The order of the low levels of LiHeH₂⁵⁺ (60° rhombus, R = 1.25 bohr)

Two electrons move in the continuum around fixed nuclei: H(1), Li, H(2) and He go round a rhombus of side R, whose angle at H(1) is 60°, where R = 1.25. In atomic units Ĥ = h₁ + h₂ + 1/r₁₂, with h = −∇²/2 − 1/r_H(1) − 3/r_Li − 1/r_H(2) − 2/r_He. Energies omit the nuclear repulsion, 2·2/1.25 + 2·3/1.25 + 6/1.25 + 1/2.165 ≈ 13.262. The point group is C2v, with H(1) at (0, 1.08, −0.09), Li at (0, 0, 0.54), H(2) at (0, −1.08, −0.09) and He at (0, 0, −0.71). Levels are numbered 1¹A₁, 2¹A₁, … in each sector. How much of their order can be proved?

Bounds are rounded outwards (lower ones down, upper ones up). Gaps come from the printed numbers.

The states of h below −1.17 are counted by the eigenvalues above 1 of its Birman–Schwinger kernel. Expanding that in 2024 Sturmians, with a bound on the rest, shows that eigenvalue number 30 is at most 0.969, so there are only 29: 12×a₁ + 7×b₂ + 7×b₁ + 3×a₂. Gaussian orbitals |i⟩ approximate those, and 4×a₁ + 2×b₂ + a₂ + 2×b₁ more allow for correlation. Bounds on their residuals prove h ≥ Σ eᵢ|i⟩⟨i| − 1.17(1 − P), where P projects on all 38. These are the main ones used below, with their radius about the centre of charge, their mean inverse distance from each kind of centre (which shows where they sit) and their e:

orbital | √⟨r²⟩ | ⟨1/r_H(1)⟩ | ⟨1/r_Li⟩ | ⟨1/r_He⟩ | e
1a₁ | 0.727 | 0.84 | 2.81 | 0.95 | −7.840
2a₁ | 0.959 | 0.82 | 1.20 | 2.05 | −5.632
1b₂ | 1.22 | 1.10 | 0.93 | 0.84 | −4.411
1b₁ | 1.27 | 0.70 | 0.95 | 0.82 | −3.780
3a₁ | 1.5 | 0.94 | 0.89 | 0.82 | −3.434
4a₁ | 1.6 | 0.66 | 0.89 | 0.82 | −3.004
2b₂ | 1.7 | 0.68 | 0.74 | 0.71 | −2.676
5a₁ | 2.0 | 0.56 | 0.70 | 0.71 | −2.523

Without repulsion a configuration has its bare energy, the sum of its e. A state with an electron outside P is only known to lie above −7.840 − 1.17 = −9.010, a ceiling on every bound from these orbitals. Bazley's projection restores part of the repulsion: by Cauchy–Schwarz, 1/r₁₂ is at least the operator that is (Q r₁₂ Q)⁻¹ on a set Q of configurations and 0 elsewhere, so that replacement lowers every level. Here Q holds all 1444 products, and the true Ĥ in the same space gives upper bounds (39 s). Each gap is relative to the level's distance below the one-electron ion at −7.836.

level | leading configuration (uncertified) | its bare energy | lower | upper | gap
1¹A₁ | (1a₁)² 94% | −7.840 − 7.840 = −15.680 | −14.203 | −14.089 | 1.8%
1³A₁ | 1a₁ 2a₁ over 99% | −7.840 − 5.632 = −13.472 | −12.672 | −12.653 | 0.39%
2¹A₁ | 1a₁ 2a₁ 93% | −7.840 − 5.632 = −13.472 | −12.343 | −12.244 | 2.2%
1³B₂ | 1a₁ 1b₂ 99% | −7.840 − 4.411 = −12.251 | −11.470 | −11.439 | 0.86%
1¹B₂ | 1a₁ 1b₂ 97% | −7.840 − 4.411 = −12.251 | −11.358 | −11.294 | 1.9%
1³B₁ | 1a₁ 1b₁ 98% | −7.840 − 3.780 = −11.620 | −10.836 | −10.817 | 0.64%
1¹B₁ | 1a₁ 1b₁ 95% | −7.840 − 3.780 = −11.620 | −10.733 | −10.694 | 1.4%
2³A₁ | 1a₁ 3a₁ 98% | −7.840 − 3.434 = −11.274 | −10.594 | −10.569 | 0.91%
3¹A₁ | 1a₁ 3a₁ 90% | −7.840 − 3.434 = −11.274 | −10.536 | −10.487 | 1.8%
4¹A₁ | (2a₁)² 48% | −5.632 − 5.632 = −11.264 | −10.173 | −10.098 | 3.3%
3³A₁ | 1a₁ 4a₁ 94% | −7.840 − 3.004 = −10.844 | −10.153 | −10.119 | 1.5%
5¹A₁ | 1a₁ 4a₁ 45% | −7.840 − 3.004 = −10.844 | −10.046 | −9.966 | 3.8%
2³B₂ | 1a₁ 2b₂ 96% | −7.840 − 2.676 = −10.516 | −9.887 | −9.860 | 1.3%
2¹B₂ | 1a₁ 2b₂ 92% | −7.840 − 2.676 = −10.516 | −9.867 | −9.831 | 1.8%
4³A₁ | 1a₁ 5a₁ 90% | −7.840 − 2.523 = −10.363 | −9.833 | −9.815 | 0.91%

The same calculation puts every other level at −9.790 or above, so exactly 8·1 + 7·3 = 29 states lie lower, counting each level's spin and spatial degeneracy. The proved order is 1¹A₁ < 1³A₁ < 2¹A₁ < 1³B₂ < 1¹B₂ < 1³B₁ < 1¹B₁ < 2³A₁ < 3¹A₁ < {4¹A₁, 3³A₁} < 5¹A₁ < {2³B₂, 2¹B₂, 4³A₁}, with chains of overlapping enclosures in braces. Within braces, 2³B₂ lies below 4³A₁.

Separate Temple–Lehmann bounds with correlated Gaussians narrow 1¹A₁ to [−14.0977483, −14.0976931], 1³A₁ to [−12.6544570, −12.6543645], 2¹A₁ to [−12.25387, −12.25343] and 1³B₂ to [−11.442248, −11.442084].

Where one configuration makes up at least half of both a triplet and a singlet of the same symmetry, the best of these enclosures test Hund's rule. The means are those of the pure configuration in each spin:

configuration | levels | ⟨r₁₂⟩ | ⟨1/r₁₂⟩ | singlet − triplet | lower level
1a₁ 2a₁ | 1³A₁, 2¹A₁ | 1.36, 1.12 | 0.830, 1.25 | [0.4004945, 0.4010270] | triplet
1a₁ 1b₂ | 1³B₂, 1¹B₂ | 1.39, 1.24 | 0.827, 1.01 | [0.084084, 0.148248] | triplet
1a₁ 1b₁ | 1³B₁, 1¹B₁ | 1.40, 1.27 | 0.833, 1.01 | [0.084, 0.142] | triplet
1a₁ 3a₁ | 2³A₁, 3¹A₁ | 1.59, 1.56 | 0.719, 0.849 | [0.033, 0.107] | triplet
1a₁ 2b₂ | 2³B₂, 2¹B₂ | 1.74, 1.71 | 0.685, 0.750 | [−0.007, 0.056] | undecided